Charge transfer with three strictly correlated electrons on 7 sites of a triangular lattice

A finite lattice model has three electrons, at most one per site. Along two unit vectors at 60°, the sites are A (2,0), B (1,1), C (2,1), D (0,2), E (1,2), F (2,2), G (1,3):

    A
   B C
  D E F
     G

The Coulomb pair energy 120/r is rounded to w = 120, 69, 60, 45 at squared distances r² = 1, 3, 4, 7. For 0 ≤ x ≤ 0.8 the mean occupations are ρ = A 0.5, B 0.3, C 0.8 − x, D x, E 0.2 + x, F 0.8 − x, G 0.4. A plan is a mixture of configurations (lists of occupied sites) with these means, and V(x) is the least mean repulsion of any plan.

The pair energies are
    B   C   D   E   F   G
A 120 120  60  69  60  45
B     120 120 120  69  60
C          69 120 120  69
D             120  60  69
E                 120 120
F                     120

Lower bounds. For a potential u on the sites, let c be the least of repulsion minus summed u over the 35 configurations. Averaging over a plan gives V(x) ≥ c + Σ u_i ρ_i(x), a line of slope u_D + u_E − u_C − u_F. Each u below is optimal at the stated x, and a configuration that attains c is in brackets.
1. At x = 0, u = (51, 60, 135, 0, 84, 126, 60) has c = 300 − 312 = −12 (ACF) and Σuρ = 293.1 − 177x, so V ≥ 281.1 − 177x.
2. At x = 0.8, u = (0, 111, 60, 120, 171, 51, 60) has c = 249 − 291 = −42 (ADE) and Σuρ = 180.3 + 180x, so V ≥ 138.3 + 180x.
3. Lines 1 and 2 cross at x = 0.4, where u = (0, 60, 42, 18, 87, 18, 3) has c = 249 − 105 = 144 (ADE) and Σuρ = 84.6 + 45x, so V ≥ 228.6 + 45x.
4. Lines 1 and 3 cross at x ≈ 0.24, where u = (33, 48, 102, 6, 75, 42, 0) has c = 309 − 210 = 99 (ACE) and Σuρ = 161.1 − 63x, so V ≥ 260.1 − 63x.
5. Lines 2 and 3 cross at x ≈ 0.67, where u = (0, 66, 36, 57, 120, 51, 42) has c = 249 − 177 = 72 (ADE) and Σuρ = 130.2 + 90x, so V ≥ 202.2 + 90x.
6. Lines 1 and 4 cross at x ≈ 0.18, where u = (45, 60, 129, 0, 84, 120, 60) has c = 234 − 234 = 0 (ACG) and Σuρ = 280.5 − 165x, so V ≥ 280.5 − 165x.
7. Lines 3 and 4 cross at x ≈ 0.29, where u = (33, 75, 102, 33, 102, 42, 0) has c = 309 − 237 = 72 (ACE) and Σuρ = 174.6 − 9x, so V ≥ 246.6 − 9x.
8. Lines 3 and 5 cross at x ≈ 0.59, where u = (0, 66, 36, 24, 87, 18, 9) has c = 249 − 111 = 138 (ADE) and Σuρ = 84 + 57x, so V ≥ 222 + 57x.
9. Lines 2 and 5 cross at x = 0.71, where u = (0, 102, 60, 111, 162, 51, 60) has c = 249 − 273 = −24 (ADE) and Σuρ = 175.8 + 162x, so V ≥ 151.8 + 162x.
10. Lines 3 and 7 cross at x ≈ 0.33, where u = (15, 75, 75, 33, 102, 33, 0) has c = 249 − 150 = 99 (ADE) and Σuρ = 136.8 + 27x, so V ≥ 235.8 + 27x.

Upper bounds. At both ends, and wherever the highest line changes, a plan attains it:
x = 0: 0.3 BCF + 0.2 ACG + 0.2 AEF + 0.2 CFG + 0.1 ACF costs 0.3·309 + 0.2·234 + 0.2·249 + 0.2·309 + 0.1·300 = 281.1.
Lines 1 and 6, x = 0.6/12 = 0.05: 0.3 BCF + 0.25 ACG + 0.25 AEF + 0.15 CFG + 0.05 CDF costs 0.3·309 + 0.25·234 + 0.25·249 + 0.15·309 + 0.05·249 = 272.25.
Lines 6 and 4, x = 20.4/102 = 0.2: 0.4 AEF + 0.3 BCG + 0.2 CDF + 0.1 ACG costs 0.4·249 + 0.3·249 + 0.2·249 + 0.1·234 = 247.5.
Lines 4 and 7, x = 13.5/54 = 0.25: 0.4 AEF + 0.3 BCG + 0.1 CDF + 0.1 CDG + 0.05 ACE + 0.05 ADF costs 0.4·249 + 0.3·249 + 0.1·249 + 0.1·207 + 0.05·309 + 0.05·180 = 244.35.
Lines 7 and 10, x = 10.8/36 = 0.3: 0.4 AEF + 0.3 BCG + 0.1 ADF + 0.1 CDE + 0.1 CDG costs 0.4·249 + 0.3·249 + 0.1·180 + 0.1·309 + 0.1·207 = 243.9.
Lines 10 and 3, x = 7.2/18 = 0.4: 0.3 AEF + 0.2 ADE + 0.2 BCG + 0.2 CDG + 0.1 BEF costs 0.3·249 + 0.2·249 + 0.2·249 + 0.2·207 + 0.1·309 = 246.6.
Lines 3 and 8, x = 6.6/12 = 0.55: 0.35 ADE + 0.25 BEF + 0.2 CDG + 0.15 AEG + 0.05 BCG costs 0.35·249 + 0.25·309 + 0.2·207 + 0.15·234 + 0.05·249 = 253.35.
Lines 8 and 5, x = 19.8/33 = 0.6: 0.4 ADE + 0.2 BEF + 0.2 CDG + 0.1 AEG + 0.1 BEG costs 0.4·249 + 0.2·309 + 0.2·207 + 0.1·234 + 0.1·300 = 256.2.
Lines 5 and 9, x = 50.4/72 = 0.7: 0.5 ADE + 0.3 BEG + 0.1 CDG + 0.1 DEF costs 0.5·249 + 0.3·300 + 0.1·207 + 0.1·300 = 265.2.
Lines 9 and 2, x = 13.5/18 = 0.75: 0.5 ADE + 0.25 BEG + 0.1 DEG + 0.05 BDG + 0.05 CDE + 0.05 DEF costs 0.5·249 + 0.25·300 + 0.1·309 + 0.05·249 + 0.05·309 + 0.05·300 = 273.3.
x = 0.8: 0.5 ADE + 0.2 BEG + 0.2 DEG + 0.1 BDE costs 0.5·249 + 0.2·300 + 0.2·309 + 0.1·360 = 282.3.
Mixing neighbouring plans attains it in between, so V is exact throughout. Its greatest sag below its end-to-end chord is 37.65, and relative to that the largest gap was 96% with 2 lines, 16% with 3, 9.8% with 4, 6.0% with 5 or 6 and 3.2% with 7 to 9.

At a kink two potentials are optimal, so their difference stops a combination of counts n from fluctuating:
x | slope | in every optimal plan
0.05 | −177 → −165 | n(ACF) = 2
0.2 | −165 → −63 | 6n(D) + n(E) − 5n(C) − 16n(G) − 22n(F) = −21, and also n(FG) = 1
0.25 | −63 → −9 | n(BDE) = 1
0.3 | −9 → 27 | 3n(C) + 2n(A) + n(F) = 3, and also n(AC) = 1
0.4 | 27 → 45 | n(G) − n(C) = 0
0.55 | 45 → 57 | n(BDG) − n(C) = 1
0.6 | 57 → 90 | n(ABC) = 1
0.7 | 90 → 162 | 9n(D) + 7n(E) + 6n(B) + 4n(C) + 3n(G) = 16, and also n(BD) = 1
0.75 | 162 → 180 | n(BDE) = 2
For any bias b between −165 and −63, V(x) − bx is least at x = 0.2.